Raising a lower bound with T1 and T2 operators, a few at a time: one C–C π bond and one Si–C σ bond of silylacetylene

Silylacetylene (C₂H₄Si, SMILES C#C[SiH3], with its heavy atoms numbered from the left). Bond lengths in Å: C1–C2 1.20; C2–Si 1.85. We keep 4 electrons in 4 localized RHF/cc-pVDZ orbitals, and freeze the other 26. Filled in the mean field: 1 = σ(C2–Si), 2 = π(C1–C2). Empty: 3 = π*(C1–C2), 4 = σ*(C2–Si).

Let a_p and b_p remove an up and a down electron from orbital p, and E_pq = a_p†a_q + b_p†b_q. Then H = Σ h_pq E_pq + ½ Σ (pq|rs) (E_pq E_rs − δ_qr E_ps) is defined by these rounded integrals, with h_pq = h_qp and (pq|rs) = (qp|rs) = (rs|pq). Any others are set to zero. That can drop small repulsion integrals, apart from their mean field, which we add to h. With that and the rounding, this H is only a model of the active space. Energies are in millihartree.
h11 = −2029, h22 = −1609, h33 = −1291, h44 = −1025, h14 = −253, h23 = 219
(11|11) = 632, (11|22) = 378, (11|33) = 411, (11|44) = 467, (22|22) = 469, (22|33) = 481, (22|44) = 292, (33|33) = 522, (33|44) = 315, (44|44) = 418
(12|12) = 23, (13|13) = 37, (14|14) = 97, (23|23) = 134, (24|24) = 8, (34|34) = 15
(11|14) = 100, (11|23) = −121, (22|14) = 81, (22|23) = −4, (33|14) = 99, (33|23) = −2, (44|14) = 43, (44|23) = −88
(12|13) = −27, (12|24) = 9, (12|34) = −15, (13|24) = −13, (13|34) = 21, (14|23) = −41, (24|34) = −10

E₀ is the lowest energy of this finite-basis H for N↑ = 2 up and N↓ = 2 down electrons. Write u_p = a_p†a_p and d_p = b_p†b_p for the occupations. ⟨H⟩ is linear in the moments, the expectation values of normal-ordered products, which make up the reduced density matrices (RDMs). As H is real, we can take the state to be real, so that a product and its adjoint have the same moment. We also average every state over exchanging up and down, so that ⟨d1⟩ = ⟨u1⟩ and so on. Minimizing ⟨H⟩ over all values of the moments that meet a chosen set of necessary conditions is a semidefinite program, and gives a lower bound (the variational 2-RDM method, or bootstrap).

The N-representability conditions that we impose are:
- Sum rules: ⟨(N↑ − 2)X⟩ = ⟨(N↓ − 2)X⟩ = 0, where X is 1, a_p†a_q or b_p†b_q.
- The square O†O has ⟨O†O⟩ ≥ 0 for every real combination O of the operators in a chosen basis, so that their moment matrix ⟨A†B⟩ is positive semidefinite. It has a block for each way of changing N↑ and N↓, up to exchanging them: a†a (with b†b and 1), a†b, aa, ba, a†a†, a†b†, a and a†. Complete blocks give the P (pair), Q (hole pair) and G (particle–hole) conditions.

For a cubic operator O, the three-body terms cancel in the anticommutator {O†, O} = O†O + OO†, which we take as its square. So ⟨{O†, O}⟩ ≥ 0 is one more condition on the same moments (Erdahl). Cubic operators in the basis get blocks of their own, with entries ⟨{A†, B}⟩. The blocks are a†aa (with b†ba) and b†aa, which if complete give the T2 condition, and aaa and baa, which give T1.

This H is small enough to diagonalize, so we do that first. To make a trial state, we take the main kets of the exact lowest state, and optimize and round their amplitudes. This trial state, which we don't normalize, gives an upper bound. In its kets, pq creates the singlet pair a_p†b_q† + a_q†b_p†, and pp creates a_p†b_p†.
ψ = 500|11 22⟩ − 80|11 33⟩ − 32|22 44⟩ − 11|22 33⟩ − 9|12 34⟩ + 6|14 23⟩ + 6|33 44⟩ − 3|14 22⟩ − 2|11 44⟩ + |14 33⟩
Its energy is U ≈ −4741.205, and its correlation energy, counted from its first ket, is 32. The orbitals hold 1.99, 1.95, 0.05 and 0.01 electrons. By the gap we mean U minus the lower bound, and by a gain or loss a rise or fall of the lower bound. We also use E₀ to judge our progress and decide when to stop.

We start with every linear and quadratic operator in the basis. The bound is then −4742.641.

At each step we look for single operators or small groups that would rule out the current minimizer, and shortlist them, mainly by cheap estimates that use ψ. We try each candidate by solving again, and keep the one that raises the bound most per operator. Those that we show or work through are picked afterwards: the winner, and a sample that favours large gains and violations. Choices are made before rounding, and ties or very near ties are broken arbitrarily. Gains, losses and computed bounds follow from the rounded gaps, so a very small gain or loss shows as zero. Moments, matrix entries, weights and other diagnostics are each rounded from unrounded values, so they can disagree in the last digits, or show as zero when small. Numbers are computed in floating point unless they are called proved. Proved bounds are rounded outwards, and the windows between them come from the printed numbers, as do percentages. By the minimizer we mean the optimal moments, taken near their analytic centre if they aren't unique.

The dual solution is a certificate: it writes ⟨H⟩ as the bound plus nonnegative terms, such as weighted squares. A term's slack is its value in ψ, so the slacks add up to the gap and show where the bound, or ψ, falls short. In a tight certificate, an operator's square can therefore have a large weight only if the operator nearly annihilates ψ. A certificate's split into squares isn't unique, so squares that we quote in different places can come from different splits. If a square averages to −v at the minimizer, forcing it up to zero should raise the bound by about kv²/2, where k is its stiffness. A new operator often gains more than that, since it allows other squares too. One extra solve gives the stiffness of every square: 1/k = gᵀ(∇²Φ)⁻¹g, where g is the gradient of that average with respect to the independent moments, and Φ = −μ Σ log det is the interior-point solver's barrier, summed over the blocks and scalar inequalities, at the central path's point with μ = gap/200.

Step 1. The gap is 1.436. We try 22 candidates, and show 10.
Slack in each block or other part of the certificate, leaving out any that rounds to zero: a†a 1.02, a†b 0.13, aa 0.01, ba 0.15, a†a† 0.01, a†b† 0.12.
(a) The minimizer has ⟨a2†b2†b4a4⟩ = 0.019 (−0.004 in ψ; coefficient 16 in ⟨H⟩, counting every term with this moment) and ⟨u3d3⟩ = 0.0269 (0.0254 in ψ). For A = b4†a3a2, B = b3†a3a1 and C = b2†a4a3,
⟨{A†, A}⟩ = ⟨u4⟩ + ⟨u2u3⟩ − ⟨u2d4⟩ − ⟨u3d4⟩ = −0.0002
⟨{A†, B}⟩ = −⟨a1†b4†b3a2⟩ = −0.0007, ⟨{B†, B}⟩ = ⟨u3⟩ + ⟨u1u3⟩ − ⟨u1d3⟩ − ⟨u3d3⟩ = 0.0010
⟨{A†, C}⟩ = ⟨a2†b2†b4a4⟩ = 0.019, ⟨{B†, C}⟩ = ⟨a1†b2†b3a4⟩ = 0.031, ⟨{C†, C}⟩ = ⟨u2⟩ − ⟨u2d3⟩ − ⟨u2d4⟩ + ⟨u3u4⟩ = 0.97
So O = A + 0.8B − 0.05C has ⟨{O†, O}⟩ = −0.0026, against 0.00087 in ψ.
Adding b2†a4a3, b3†a3a1 and b4†a3a2 would give the enlarged matrix the lowest eigenvalue −0.0016, whose eigenvector's square has stiffness 300000, which suggests a gain of 0.38. They gain 0.338, and separately they gain 0.000, 0.000 and 0.029.
(b) The minimizer has ⟨a2†b2†b4a4⟩ = 0.019 (−0.004 in ψ; coefficient 16 in ⟨H⟩) and ⟨u2d3⟩ = 0.0007 (0.0015 in ψ). For A = b2a3a2, B = b1a4a2 and C = b4a4a3,
⟨{A†, A}⟩ = 1 − 2⟨u2⟩ − ⟨u3⟩ + ⟨u2u3⟩ + ⟨u2d2⟩ + ⟨u2d3⟩ = −0.0002
⟨{A†, B}⟩ = ⟨a1†b4†b3a2⟩ = 0.0007, ⟨{B†, B}⟩ = 1 − ⟨u1⟩ − ⟨u2⟩ − ⟨u4⟩ + ⟨u1d2⟩ + ⟨u1d4⟩ + ⟨u2u4⟩ = 0.0011
⟨{A†, C}⟩ = −⟨a2†b2†b4a4⟩ = −0.019, ⟨{B†, C}⟩ = ⟨a1†b2†b3a4⟩ = 0.031, ⟨{C†, C}⟩ = 1 − ⟨u3⟩ − 2⟨u4⟩ + ⟨u3u4⟩ + ⟨u3d4⟩ + ⟨u4d4⟩ = 0.97
So O = A − 0.8B + 0.05C has ⟨{O†, O}⟩ = −0.0026, against 0.00090 in ψ.
Adding b2a3a2, b1a4a2 and b4a4a3 would give eigenvalue −0.0016 and stiffness 290000, so we expect 0.37. They gain 0.297, and separately they gain 0.019, 0.000 and 0.000.
(c) The minimizer has ⟨u3d4⟩ = 0.0022 (0.0013 in ψ) and ⟨u2u3⟩ = 0.0001 (0.0008 in ψ). For A = b4†a3a2 and B = b2†a2a1,
⟨{A†, A}⟩ = ⟨u4⟩ + ⟨u2u3⟩ − ⟨u2d4⟩ − ⟨u3d4⟩ = −0.0002
⟨{A†, B}⟩ = ⟨a1†b4†b2a3⟩ = 0.00063, ⟨{B†, B}⟩ = ⟨u2⟩ + ⟨u1u2⟩ − ⟨u1d2⟩ − ⟨u2d2⟩ = 0.0005
So O = A − 0.6B has ⟨{O†, O}⟩ = −0.00078, against 0.00022 in ψ.
Adding b2†a2a1 and b4†a3a2 would give eigenvalue −0.00057 and stiffness 890000, so we expect 0.14. They gain 0.137, and separately they gain 0.000 and 0.029.
Gains from other candidates: a2†a4a1, b2†b1a4 and b3†b4a4 → 0.208; b3†a4a1, b4†a3a1 and b4†a4a2 → 0.216; b3†a3a2 → 0.002; b4†a3a2 → 0.029; b1a2a1 and b3a3a2 → 0.190; b2a2a1, b4a4a1 and b3a4a2 → 0.338; b1a3a2 → 0.003.
We keep b2†a4a3, b3†a3a1 and b4†a3a2. To see why b3†a3a1 and b2†a4a3 go together, note that (b3†a3a1)†|12 34⟩ = −(b2†a4a3)†|11 22⟩ and (b3†a3a1)†|14 23⟩ = (b2†a4a3)†|11 22⟩. In ψ, |12 34⟩, |14 23⟩ and |11 22⟩ have amplitudes −9, 6 and 500, so they cancel in the adjoint of b3†a3a1 − 0.03 b2†a4a3. Its square averages to 0.00085 in ψ, against 0.0017 for b3†a3a1 alone. The new certificate has b2†a4a3 in the square of b4†a3a2 + 0.49 b3†a3a1 − 0.022 b2†a4a3, with weight 342.

Step 2. The gap is 1.098. We try 22 candidates, and show 10.
(a) The minimizer has ⟨u3⟩ = 0.0275 (0.0267 in ψ) and ⟨u4⟩ = 0.0063 (0.0055 in ψ). For A = b4a3a2 and B = b2a4a3,
⟨{A†, A}⟩ = 1 − ⟨u2⟩ − ⟨u3⟩ − ⟨u4⟩ + ⟨u2u3⟩ + ⟨u2d4⟩ + ⟨u3d4⟩ = 0.0001
⟨{A†, B}⟩ = −⟨a2†b4†b2a4⟩ = 0.0008, ⟨{B†, B}⟩ = 1 − ⟨u2⟩ − ⟨u3⟩ − ⟨u4⟩ + ⟨u2d3⟩ + ⟨u2d4⟩ + ⟨u3u4⟩ = 0.0000
So O = A − B has ⟨{O†, O}⟩ = −0.0015, against 0.00007 in ψ.
Adding b4a3a2 and b2a4a3 would give eigenvalue −0.00072 and stiffness 410000, so we expect 0.11. They gain 0.081, though neither helps alone.
(b) The minimizer has ⟨u3⟩ = 0.0275 (0.0267 in ψ). For A = b3a2a1 and B = b1a3a2,
⟨{A†, A}⟩ = 1 − ⟨u1⟩ − ⟨u2⟩ − ⟨u3⟩ + ⟨u1u2⟩ + ⟨u1d3⟩ + ⟨u2d3⟩ = 0
⟨{A†, B}⟩ = −⟨a1†b3†b1a3⟩ = 0.00059, ⟨{B†, B}⟩ = 1 − ⟨u1⟩ − ⟨u2⟩ − ⟨u3⟩ + ⟨u1d2⟩ + ⟨u1d3⟩ + ⟨u2u3⟩ = 0.0001
So O = A − 0.9B has ⟨{O†, O}⟩ = −0.0010, against 0.00003 in ψ.
Adding b3a2a1 and b1a3a2 would give eigenvalue −0.00056 and stiffness 650000, so we expect 0.10. They gain 0.117, and separately they gain 0.000 and 0.000.
(c) The minimizer has ⟨u4d4⟩ = 0.0055 (0.0041 in ψ) and ⟨u3d3⟩ = 0.0268 (0.0254 in ψ). For A = b4†a4a1, B = b3†a4a3, C = b1†a4a1 and D = b3†a4a2,
⟨{A†, A}⟩ = ⟨u4⟩ + ⟨u1u4⟩ − ⟨u1d4⟩ − ⟨u4d4⟩ = 0.0001
⟨{A†, B}⟩ = −⟨a1†b3†b4a3⟩ = 0.00031, ⟨{B†, B}⟩ = ⟨u3⟩ + ⟨u3u4⟩ − ⟨u3d3⟩ − ⟨u3d4⟩ = 0
⟨{A†, C}⟩ = ⟨a1†a4⟩ − ⟨d1a1†a4⟩ − ⟨d4a1†a4⟩ = −0.00009, ⟨{B†, C}⟩ = −⟨a1†b3†b1a3⟩ = 0.0006, ⟨{C†, C}⟩ = ⟨u1⟩ + ⟨u1u4⟩ − ⟨u1d1⟩ − ⟨u1d4⟩ = 0.0001
⟨{A†, D}⟩ = −⟨a1†b3†b4a2⟩ = −0.0041, ⟨{B†, D}⟩ = ⟨u4a2†a3⟩ − ⟨d3a2†a3⟩ = −0.0004, ⟨{C†, D}⟩ = −⟨a1†b2†b1a3⟩ = −0.0004, ⟨{D†, D}⟩ = ⟨u3⟩ + ⟨u2u4⟩ − ⟨u2d3⟩ − ⟨u3d4⟩ = 0.03
So O = A − 0.9B + 0.8C + 0.1D has ⟨{O†, O}⟩ = −0.0019, against 0.00015 in ψ.
Adding b1†a4a1, b3†a4a2, b3†a4a3 and b4†a4a1 would give eigenvalue −0.0013 and stiffness 350000, so we expect 0.30. They gain 0.577.
Gains from other candidates: a1†a3a2, b2†b1a3, b3†b4a3 and b4†b3a3 → 0.352; b2†a2a1 → 0.026; b2†a4a2 → 0.002; b3†a4a2 → 0.128; b4†a4a1 → 0.094; b4a2a1 and b2a4a1 → 0.080; b1a3a1, b2a4a1, b2a3a2 and b1a4a2 → 0.459.
We keep b1†a4a1, b3†a4a2, b3†a4a3 and b4†a4a1. Note that (b3†a4a2)†|11 33⟩ = −(b2†a4a3)†|11 22⟩. These kets have amplitudes −80 and 500 in ψ, so they cancel in the adjoint of b3†a4a2 − 0.16 b2†a4a3. Its square averages to 0.0038 in ψ, against 0.029 for b3†a4a2 alone. The new certificate has b3†a4a2 in the square of b4†a3a2 + 0.87 b3†a4a2 − 0.79 b3†a3a1 − 0.1 b2†a4a3 + …, with weight 186.

Step 3. The gap is 0.521. We try 22 candidates.
Slack by part: a†a 0.33, a†b 0.07, ba 0.06, a†b† 0.03, b†aa 0.03.
Terms with most slack, taking at most one from each block: the square of a2†a3 + b2†b3 + 0.55 u2 − 1 + … with weight 148 has 0.17; the square of b4a1 − b1a4 − 0.1 b3a2 + 0.1 b2a3 with weight 104 has 0.05; the square of a4†b4 + 0.66 a3†b3 + 0.47 a1†b1 + 0.16 a1†b4 + … with weight 106 has 0.036.
The off-diagonal moments that lower the minimizer's energy most, relative to ψ, are ⟨a1†b2†b3a4⟩ = 0.0325 (0.0294 in ψ; coefficient −164 in ⟨H⟩), ⟨a2†a3⟩ = −0.0006 (−0.0002 in ψ; coefficient 876 in ⟨H⟩), ⟨a1†b1†b3a3⟩ = −0.026 (−0.021 in ψ; coefficient 74 in ⟨H⟩) and ⟨a2†b2†b3a3⟩ = −0.1569 (−0.1556 in ψ; coefficient 268 in ⟨H⟩).
As a check, we then solve for each operator not yet in block b†aa, with these gains: b1†a2a1 → 0.022; b1†a3a1 → 0.000; b1†a3a2 → 0.060; b1†a4a2 → 0.000; b1†a4a3 → 0.000; b2†a2a1 → 0.125; b2†a3a1 → 0.027; b2†a4a1 → 0.000; b2†a3a2 → 0.000; b2†a4a2 → 0.021; b3†a2a1 → 0.007; b3†a4a1 → 0.000; b3†a3a2 → 0.000; b4†a2a1 → 0.000; b4†a3a1 → 0.000; b4†a4a2 → 0.000; b4†a4a3 → 0.005.
And for each not yet in block baa: b1a2a1 → 0.000; b2a2a1 → 0.000; b3a2a1 → 0.000; b4a2a1 → 0.005; b1a3a1 → 0.000; b2a3a1 → 0.000; b3a3a1 → 0.000; b4a3a1 → 0.000; b1a4a1 → 0.000; b2a4a1 → 0.000; b3a4a1 → 0.000; b4a4a1 → 0.000; b1a3a2 → 0.000; b2a3a2 → 0.000; b3a3a2 → 0.000; b4a3a2 → 0.000; b1a4a2 → 0.000; b2a4a2 → 0.000; b3a4a2 → 0.000; b4a4a2 → 0.000; b1a4a3 → 0.022; b2a4a3 → 0.000; b3a4a3 → 0.000; b4a4a3 → 0.000.
The best of these is also the best of our candidates. We keep b2†a2a1, which takes two electrons from σ(C2–Si) and π(C1–C2) and puts one into π(C1–C2).

Step 4. The gap is 0.396. We try 22 candidates, and show 8.
(a) The minimizer has ⟨a2†a3⟩ = −0.0023 (−0.0002 in ψ; coefficient 876 in ⟨H⟩). For A = b2†a4a1, B = b3†a4a1 and C = b1†a4a2,
⟨{A†, A}⟩ = ⟨u2⟩ + ⟨u1u4⟩ − ⟨u1d2⟩ − ⟨u2d4⟩ = 0.00007
⟨{A†, B}⟩ = ⟨a2†a3⟩ − ⟨d1a2†a3⟩ − ⟨d4a2†a3⟩ = −0.0005, ⟨{B†, B}⟩ = ⟨u3⟩ + ⟨u1u4⟩ − ⟨u1d3⟩ − ⟨u3d4⟩ = 0.0005
⟨{A†, C}⟩ = −⟨a1†b1†b2a2⟩ = −0.0040, ⟨{B†, C}⟩ = −⟨a1†b1†b3a2⟩ = 0.000, ⟨{C†, C}⟩ = ⟨u1⟩ − ⟨u1d2⟩ − ⟨u1d4⟩ + ⟨u2u4⟩ = 0.029
So O = A + 0.4B + 0.1C has ⟨{O†, O}⟩ = −0.00076, against 0.00012 in ψ.
Adding b1†a4a2, b2†a4a1 and b3†a4a1 would give eigenvalue −0.00067 and stiffness 780000, so we expect 0.18. They gain 0.170, though none of them helps alone.
(b) For A = b1†a2a1 and B = b4†a3a1,
⟨{A†, A}⟩ = ⟨u1⟩ + ⟨u1u2⟩ − ⟨u1d1⟩ − ⟨u1d2⟩ = −0.00023
⟨{A†, B}⟩ = −⟨a1†b3†b2a4⟩ = 0.0024, ⟨{B†, B}⟩ = ⟨u4⟩ + ⟨u1u3⟩ − ⟨u1d4⟩ − ⟨u3d4⟩ = 0.030
So O = A − 0.1B has ⟨{O†, O}⟩ = −0.00041, against 0.000085 in ψ.
Adding b1†a2a1 and b4†a3a1 would give eigenvalue −0.00043 and stiffness 850000, so we expect 0.079. They gain 0.061, and separately they gain 0.014 and 0.000.
(c) The minimizer has ⟨u3⟩ = 0.0276 (0.0267 in ψ) and ⟨u4⟩ = 0.0059 (0.0055 in ψ). For A = b1a4a3 and B = b4a3a1,
⟨{A†, A}⟩ = 1 − ⟨u1⟩ − ⟨u3⟩ − ⟨u4⟩ + ⟨u1d3⟩ + ⟨u1d4⟩ + ⟨u3u4⟩ = −0.00023
⟨{A†, B}⟩ = −⟨a1†b4†b1a4⟩ = −0.0007, ⟨{B†, B}⟩ = 1 − ⟨u1⟩ − ⟨u3⟩ − ⟨u4⟩ + ⟨u1u3⟩ + ⟨u1d4⟩ + ⟨u3d4⟩ = 0.0017
So O = A + 0.3B has ⟨{O†, O}⟩ = −0.00050, against 0.000036 in ψ.
Adding b4a3a1 and b1a4a3 would give eigenvalue −0.00047 and stiffness 960000, so we expect 0.11. They gain 0.088, and separately they gain 0.000 and 0.014.
Gains from other candidates: b2†a3a1 → 0.047; b2†a4a2 → 0.036; b4a2a1 and b1a4a2 → 0.056; b1a3a1, b2a3a2 and b3a3a2 → 0.170; b4a4a2 and b1a4a3 → 0.061.
We keep b1†a4a2, b2†a4a1 and b3†a4a1.

Step 5. The gap is 0.226. We try 22 candidates.
Slack by part: a†a 0.089, a†b 0.036, ba 0.016, a†b† 0.031, b†aa 0.054.
As a check, we then solve for each operator not yet in block b†aa, with these gains: b1†a2a1 → 0.004; b1†a3a1 → 0.011; b1†a3a2 → 0.006; b1†a4a3 → 0.056; b2†a3a1 → 0.011; b2†a3a2 → 0.026; b2†a4a2 → 0.023; b3†a2a1 → 0.004; b3†a3a2 → 0.022; b4†a2a1 → 0.017; b4†a3a1 → 0.008; b4†a4a2 → 0.019; b4†a4a3 → 0.006.
The best of these is also the best of our candidates. We keep b1†a4a3, which takes two electrons from π*(C1–C2) and σ*(C2–Si) and puts one into σ(C2–Si). Note that (b3†a4a1)†|22 33⟩ = −(b1†a4a3)†|11 22⟩. These kets have amplitudes −11 and 500 in ψ, so they cancel in the adjoint of b3†a4a1 − 0.022 b1†a4a3. Its square averages to 0.000014 in ψ, against 0.00048 for b3†a4a1 alone. The new certificate has b1†a4a3 in the square of b2†a4a1 + 0.93 b3†a4a1 + 0.13 b1†a4a2 − 0.02 b1†a4a3, with weight 272.

Step 6. The gap is 0.170. We try 23 candidates, and show 9.
Terms with most slack: the square of a1†a4 + b1†b4 − 0.3 a2†a3 − 0.3 b2†b3 + … with weight 337 has 0.051; the square of a1†b2† + a2†b1† − 0.1 a1†b3† − 0.1 a3†b1† + … with weight 56 has 0.015.
add | lowest eigenvector of the enlarged matrix | eigenvalue −v | eigenvector's square in ψ | k | kv²/2 | gain
b1†a2a1 | 0.8 b2†a4a1 + 0.4 b1†a2a1 + 0.3 b3†a4a1 + 0.1 b1†a4a2 | −0.000034 | 0.000021 | 560000 | <0.001 | 0.002
b2†a4a2 | 0.5 b3†a3a1 + 0.4 b2†a4a2 + 0.4 b1†a4a1 − 0.4 b3†a4a2 + … | −0.00014 | 0.000015 | 810000 | 0.008 | 0.015
b1†a3a1 | 0.7 b3†a4a1 + 0.6 b2†a4a1 − 0.4 b1†a3a1 + 0.2 b1†a4a2 + … | −0.000070 | 0.000030 | 1900000 | 0.005 | 0.015
b1†a3a2 | 0.5 b3†a3a1 − 0.5 b2†a2a1 + 0.4 b1†a3a2 − 0.4 b3†a4a2 + … | −0.000065 | 0.000043 | 410000 | 0.001 | 0.003
b2†a3a2 | 0.9 b2†a4a1 + 0.5 b2†a3a2 + 0.2 b1†a4a2 + 0.1 b3†a4a1 + … | −0.000034 | 0.0000014 | 15000000 | 0.009 | 0.014
b3†a3a2, b4†a4a2, b4†a4a3 | 0.7 b4†a4a3 − 0.4 b4†a4a2 − 0.4 b3†a3a2 − 0.3 b3†a4a1 + … | −0.00026 | 0.000041 | 490000 | 0.017 | 0.031
b4†a3a1, b4†a4a2, b4†a4a3 | 0.6 b4†a4a2 − 0.6 b4†a4a3 + 0.3 b2†a4a1 + 0.3 b3†a4a1 + … | −0.00027 | 0.000044 | 320000 | 0.012 | 0.028
b4†a4a3 | 0.7 b4†a4a3 − 0.7 b3†a4a1 − 0.3 b2†a4a1 − 0.1 b1†a4a2 + … | −0.00010 | 0.000023 | 980000 | 0.005 | 0.014
b4a2a1, b4a3a1, b1a4a3 | 0.8 b1a4a3 + 0.4 b4a3a1 + 0.4 b4a2a1 | −0.00011 | 0.000025 | 950000 | 0.006 | 0.016
We keep b2†a4a2, which takes two electrons from π(C1–C2) and σ*(C2–Si) and puts one into π(C1–C2). The new certificate has b2†a4a2 in the square of b3†a3a1 − 0.81 b3†a4a2 − 0.77 b2†a2a1 + 0.22 b2†a4a2 + …, with weight 189, and its cross terms with b2†a4a2 supply 64 of the coefficient 288 of ⟨u2a1†a4⟩ in ⟨H⟩.

Step 7. The gap is 0.155. We try 23 candidates, and show 8.
add | eigenvector | −v | in ψ | k | kv²/2 | gain
b1†a3a1 | 0.7 b2†a4a1 + 0.6 b3†a4a1 − 0.4 b1†a3a1 + 0.2 b1†a4a2 + … | −0.000045 | 0.000018 | 2800000 | 0.003 | 0.010
b1†a3a2 | 0.6 b3†a3a1 − 0.5 b2†a2a1 + 0.5 b1†a3a2 − 0.4 b3†a4a2 + … | −0.000065 | 0.000056 | 410000 | 0.001 | 0.004
b2†a3a1 | 0.6 b2†a2a1 − 0.6 b3†a3a1 + 0.4 b3†a4a2 + 0.07 b2†a3a1 + … | −0.000025 | 0.000046 | 4300000 | 0.001 | 0.004
b3†a2a1 | 0.6 b2†a2a1 − 0.6 b3†a3a1 + 0.4 b3†a4a2 + 0.007 b3†a2a1 + … | −0.000026 | 0.000045 | 4400000 | 0.001 | 0.004
b4†a2a1, b4†a3a1, b4†a4a3 | 0.8 b4†a4a3 − 0.6 b3†a4a1 − 0.06 b1†a4a2 − 0.05 b2†a4a1 + … | −0.00012 | 0.000003 | 910000 | 0.007 | 0.023
b4†a3a1 | b3†a4a1 + 0.2 b2†a4a1 + 0.02 b4†a3a1 + … | −0.000010 | 0.0000008 | 23000000 | 0.001 | 0.004
b4†a4a3 | 0.7 b3†a4a1 − 0.7 b4†a4a3 + 0.3 b2†a4a1 + 0.1 b1†a4a2 + … | −0.000079 | 0.000024 | 970000 | 0.003 | 0.009
b4a2a1, b1a4a2, b4a4a2 | 0.9 b4a2a1 + 0.4 b1a4a2 + 0.018 b4a4a2 | −0.000032 | 0.0000077 | 2900000 | 0.001 | 0.005
We keep b1†a3a1, which takes two electrons from σ(C2–Si) and π*(C1–C2) and puts one into σ(C2–Si). The new certificate has b1†a3a1 in the square of b2†a4a1 + 0.44 b3†a4a1 − 0.18 b1†a3a1 + 0.17 b1†a4a2 + …, with weight 417, and its cross terms with b1†a3a1 supply 68 of the coefficient 84 of ⟨a1†b4†b3a3⟩ in ⟨H⟩.

Step 8. The gap is 0.145. We try 22 candidates, and show 7.
Slack by part: a†a 0.071, a†b 0.006, ba 0.012, a†b† 0.041, b†aa 0.015.
add | eigenvector | −v | in ψ | k | kv²/2 | gain
b1†a2a1, b4†a3a1, b4†a4a2 | 0.6 b4†a4a2 + 0.6 b1†a2a1 + 0.5 b2†a4a1 − 0.2 b4†a3a1 + … | −0.000063 | 0.000012 | 290000 | 0.001 | 0.018
b2†a3a1 | 0.7 b2†a2a1 − 0.5 b3†a3a1 + 0.4 b3†a4a2 + 0.09 b2†a3a1 + … | −0.000040 | 0.000061 | 3100000 | 0.002 | 0.006
b3†a2a1 | 0.7 b2†a2a1 − 0.6 b3†a3a1 + 0.3 b3†a4a2 + 0.009 b3†a2a1 + … | −0.000042 | 0.000063 | 3000000 | 0.003 | 0.007
b3†a3a2 | 0.9 b3†a4a1 + 0.4 b2†a4a1 − 0.2 b3†a3a2 − 0.1 b1†a3a1 + … | −0.000019 | 0.0000008 | 25000000 | 0.005 | 0.007
b4†a3a1 | 0.9 b3†a4a1 + 0.4 b2†a4a1 − 0.1 b1†a3a1 + 0.03 b4†a3a1 + … | −0.000023 | 0.0000021 | 18000000 | 0.005 | 0.008
b4†a3a1, b4†a4a2 | 0.8 b4†a4a2 + 0.5 b2†a4a1 + 0.2 b3†a4a1 − 0.1 b4†a3a1 + … | −0.000048 | 0.0000072 | 600000 | 0.001 | 0.014
b1a4a1, b2a4a2, b3a4a3 | b1a4a1 − 0.07 b2a4a2 + 0.01 b3a4a3 | −0.000017 | 0.0000012 | 9100000 | 0.001 | 0.001
We keep b4†a3a1, which takes two electrons from σ(C2–Si) and π*(C1–C2) and puts one into σ*(C2–Si).

Step 9. The gap is 0.137. We try 17 candidates, and show 6.
add | eigenvector | −v | in ψ | k | kv²/2 | gain
b1†a2a1 | 0.8 b1†a2a1 + 0.6 b2†a4a1 + 0.1 b1†a4a2 − 0.06 b4†a3a1 + … | −0.000060 | 0.0000057 | 420000 | 0.001 | 0.005
b3†a2a1 | 0.7 b2†a2a1 − 0.6 b3†a3a1 + 0.3 b3†a4a2 + 0.009 b3†a2a1 + … | −0.000038 | 0.000059 | 3500000 | 0.003 | 0.007
b4†a2a1 | 0.9 b1†a3a1 + 0.4 b3†a4a1 − 0.2 b1†a4a2 + 0.017 b4†a2a1 + … | −0.000033 | 0.000010 | 3000000 | 0.002 | 0.009
b4†a4a2 | 0.8 b4†a4a2 + 0.6 b2†a4a1 − 0.1 b4†a3a1 + 0.1 b3†a4a1 + … | −0.000054 | 0.0000061 | 440000 | 0.001 | 0.006
b4†a4a3 | 0.9 b4†a4a3 − 0.3 b1†a3a1 + 0.3 b3†a4a1 − 0.2 b2†a4a1 + … | −0.000024 | 0.0000041 | 2700000 | 0.001 | 0.005
b4a3a1, b2a4a1, b1a4a3 | 0.9 b1a4a3 + 0.4 b4a3a1 − 0.1 b2a4a1 | −0.000019 | 0.0000025 | 2400000 | <0.001 | 0.003
We keep b4†a2a1, which takes two electrons from σ(C2–Si) and π(C1–C2) and puts one into σ*(C2–Si).

Step 10. The gap is 0.128. We try 16 candidates, and show 9.
The minimizer has ⟨u2a1†a4⟩ = −0.0049 (−0.0054 in ψ; coefficient 288 in ⟨H⟩). For A = b2†a4a1, B = b1†a2a1, C = b1†a4a2 and D = b4†a3a1,
⟨{A†, A}⟩ = ⟨u2⟩ + ⟨u1u4⟩ − ⟨u1d2⟩ − ⟨u2d4⟩ = 0.000461
⟨{A†, B}⟩ = −⟨a1†b4†b2a2⟩ = 0.000046, ⟨{B†, B}⟩ = ⟨u1⟩ + ⟨u1u2⟩ − ⟨u1d1⟩ − ⟨u1d2⟩ = 0.000330
⟨{A†, C}⟩ = −⟨a1†b1†b2a2⟩ = −0.00360, ⟨{B†, C}⟩ = ⟨d1a1†a4⟩ − ⟨u2a1†a4⟩ = −0.00108, ⟨{C†, C}⟩ = ⟨u1⟩ − ⟨u1d2⟩ − ⟨u1d4⟩ + ⟨u2u4⟩ = 0.0293
⟨{A†, D}⟩ = −⟨a2†b3†b4a4⟩ = −0.00009, ⟨{B†, D}⟩ = −⟨a1†b3†b2a4⟩ = 0.00274, ⟨{C†, D}⟩ = 0, ⟨{D†, D}⟩ = ⟨u4⟩ + ⟨u1u3⟩ − ⟨u1d4⟩ − ⟨u3d4⟩ = 0.0293
So O = A + 0.9B + 0.16C − 0.1D has ⟨{O†, O}⟩ = −0.000084, against 0.000049 in ψ.
Adding b1†a2a1 would give eigenvalue −0.000085 and stiffness 660000, so we expect 0.002. It gains 0.006.
Gains from other candidates: b2†a3a1 → 0.005; b2†a3a2 → 0.001; b3†a2a1 → 0.006; b4†a4a2 → 0.002; b4†a4a3 → 0.003; b1a3a1, b4a3a1 and b1a4a3 → 0.002; b4a3a1, b1a4a2 and b1a4a3 → 0.003; b4a3a1 and b1a4a3 → 0.000.
We keep b1†a2a1, which takes two electrons from σ(C2–Si) and π(C1–C2) and puts one into σ(C2–Si). The new certificate has b1†a2a1 in the square of b1†a2a1 − 0.24 b3†a4a1 + 0.1 b2†a4a1 − 0.08 b4†a3a1 + …, with weight 330.

In tables, O combines the new operators, and perhaps some already in the basis, so that its square has a negative average at the minimizer.

Steps 11 and 12, showing only what we keep:
step | gap | add | O | ⟨{O†, O}⟩ | in ψ | gain
11 | 0.122 | b2†a3a2 | (no short one found with round coefficients and a sizeable violation) | – | – | 0.008
12 | 0.114 | b3†a2a1 | (no short one found with round coefficients and a sizeable violation) | – | – | 0.007

With 19 operators added, the bound is −4741.312 and the gap is 0.107. We stop here, because little is left to gain in this way.

To judge what completing one block would gain, we can add up kv²/2 over the negative eigenvectors that it would have at the last minimizer:
block | lowest eigenvalue | Σ kv²/2 | gain
a†aa | −0.00048 | 0.13 | 0.081
b†aa | −0.000022 | 0.002 | 0.004
aaa | 0 | 0 | 0.000
baa | −0.000022 | 0.002 | 0.004
Completing every cubic block would leave a gap of 0.026.

The sum-of-squares certificate for the conditions that we chose, rounded to rational numbers and verified in exact arithmetic, proves E₀ ≥ −4741.313. These are some of its main squares:
weight | operator | slack
608 | a2†b2† + 0.16 a3†b3† + 0.05 a1†b4† + 0.05 a4†b1† + … | 0.013
258 | a1†a4 + 0.46 b1†b4 − 0.38 a2†a3 − 0.33 b2†b3 + … | 0.031
489 | b1†a3a1 − 0.56 b2†a3a2 − 0.26 b1†a4a2 − 0.06 b3†a4a1 + … | 0.006
453 | b1†a4a1 + 0.56 b2†a4a2 + 0.32 b4†a4a1 − 0.2 b4†a3a2 + … | 0.004
351 | b3†a4a1 + 0.78 b2†a4a1 − 0.28 b1†a2a1 + 0.1 b1†a4a2 + … | 0.001
324 | b2†a2a1 + 0.46 b3†a4a3 − 0.43 b4†a3a2 − 0.24 b3†a3a1 + … | 0.011
Since b4†a3a2 takes an electron from the nearly empty π*(C1–C2), and its adjoint takes an electron from the nearly empty σ*(C2–Si), both nearly annihilate ψ, and its square averages to only 0.0005 there.

With the trial state, we have proved −4741.313 ≤ E₀ ≤ −4741.205, a window of 0.108, or 0.34% of ψ's correlation energy. Our earlier diagonalization gave E₀ ≈ −4741.231, so the lower bound is off by 0.082 and the upper by 0.026.